⁵⁴Co in the f7/2–p3/2 shell model with a quadrupole force, spin 2

⁵⁴Co is modelled as seven protons and seven neutrons outside an inert ⁴⁰Ca core, in the finite basis of the orbits 0f7/2 and 1p3/2 at ε = 0 and 2.1 MeV. They interact only through the force −0.06 MeV·(r₁r₂/b²)² P₂(cos θ₁₂) between distinct nucleons, for oscillator orbitals of length b. Bound E, the lowest of the 3,973 levels with spin I = 2.

Bounds are rounded outwards (lower ones down, upper ones up). Gaps come from the printed numbers, and each set of other percentages is rounded to sum to 100%, counting any unlisted rest.

Diagonal elements of the interaction V, in MeV:
f7/2–f7/2, J = 0…7: −0.289, −0.234, −0.135, −0.014, 0.096, 0.152, 0.096, −0.135
f7/2–p3/2, J = 2…5: −0.167, 0.027, 0.243, −0.297 (T = 0) and −0.180, 0.089, 0.058, 0.135 (T = 1)
p3/2–p3/2, J = 0…3: −0.243, −0.049, 0.146, −0.049
Between J = 0 pairs in f7/2, p3/2, V ≈ [−0.289, −0.305; −0.305, −0.243].

Average over all determinants of protons (f7/2)⁷, neutrons (f7/2)⁷. Pair counts times means of the unrounded V, isospin 0 then 1, are 27.5625·(−0.0321) + 63.4375·0.0413 for f7/2–f7/2. With Σε = 0, this centroid, taken without regard to spin, is 1.74.

H is the sum over 91 pairs of V + (ε₁ + ε₂)/13, whose lowest eigenvalues, with their (J, T), are at least −0.462 (0, 1), −0.350 (1, 0), −0.288 (2, 1) and −0.280 (5, 0). So E ≥ 91·(−0.462) ≥ −42.05. By Yang's bound one pair state holds at most 14·12/(2·24) = 7/2 pairs, so filling the multiplets gives E ≥ (21/2)·(−0.462) + (21/2)·(−0.350) + (105/2)·(−0.288) + (35/2)·(−0.280) ≥ −28.55.

Minimizing ⟨H⟩ over two-body density matrices that obey necessary conditions gives a lower bound. Coupled to good angular momentum, the matrix has 30 entries, with ⟨I²⟩ = 6 (which fixes the spin only on average). D, Q and G require ⟨O†O⟩ ≥ 0 for O = aa, a†a† and a†a, and T1 and T2 require ⟨O†O + OO†⟩ ≥ 0 for a†a†a† and a†a†a, in blocks labelled by the rank and isospin of O. Where a row's optimum clearly violates a block not yet imposed, one is named.
conditions | blocks, largest size | E ≥ | gap | violated eigenvalue | time
D | 12, 3 | −30.21 | 4277% | G(1, 0): −4.7 | 20 ms
DQ | 24, 3 | −11.49 | 1712% | G(1, 0): −2.3 | 30 ms
DG | 28, 4 | −1.09 | 288% | Q(5, 0): −0.077 | 40 ms
DQG | 40, 4 | −0.67 | 230% | T2(7/2, 1/2): −0.11 | 50 ms
+T1 | 58, 12 | 0.07 | 129% | T2(1/2, 1/2): −0.043 | 0.1 s
+T2 | 79, 34 | 0.12 | 122% | – | 0.3 s
From above, diagonalization (45,446 states, 8 s) gives 1.01. So 0.12 ≤ E ≤ 1.01 MeV, with the lower bound from the +T2 row, whose own certificate isn't printed. Gaps to that upper bound are shares of 0.73 MeV, the trial state's gain below the centroid.

In the trial state, the DQG certificate's squares make up its gap of 1.68 MeV (G 88%, Q 11%, D 1%). Of its 16 G blocks, these matter most. Listed, from unrounded values, are the lowest eigenvalue at the DQ optimum, the MeV lost if the block is dropped, its squares' value in the trial state, and the main transitions in its leading square.
block | eigenvalue | loss | value | transitions
(2, 0) | 0.52 | 0.50 | 0.23 | 66% p3/2→f7/2, 18% f7/2→f7/2, 11% f7/2→p3/2
(2, 1) | −1.45 | 0.44 | 0.21 | 74% p3/2→f7/2, 13% f7/2→f7/2, 13% p3/2→p3/2
(0, 1) | −1.59 | 0.41 | 0.27 | 52% f7/2→f7/2, 48% p3/2→p3/2
(3, 0) | −1.46 | 0.35 | 0.09 | 74% p3/2→f7/2, 17% p3/2→p3/2, 9% f7/2→f7/2
(1, 1) | −1.39 | 0.24 | 0.23 | 53% f7/2→f7/2, 47% p3/2→p3/2
(4, 0) | −0.72 | 0.16 | 0.10 | 73% p3/2→f7/2, 24% f7/2→f7/2
(5, 0) | −0.86 | 0.12 | 0.15 | 66% p3/2→f7/2, 31% f7/2→f7/2
(1, 0) | −2.29 | 0.059 | 0.05 | 90% p3/2→p3/2, 10% f7/2→f7/2

The orbits' occupations (uncertified), and the number of pairs in the fullest J = 0 isotriplet:
optimum | f7/2 | p3/2 | pairs
DQ | 10.15 | 3.85 | 15.35
DQG | 12.83 | 1.17 | 2.78
+T1 | 12.98 | 1.02 | 3.24
+T2 | 13.13 | 0.87 | 3.02
diagonalization | 13.67 | 0.33 | 2.23

With ⟨H⟩ ≤ 1.01 added, the last rung proves that the lowest state has, on average, 11.95 to 13.97 nucleons in f7/2 and 0.03 to 2.05 in p3/2.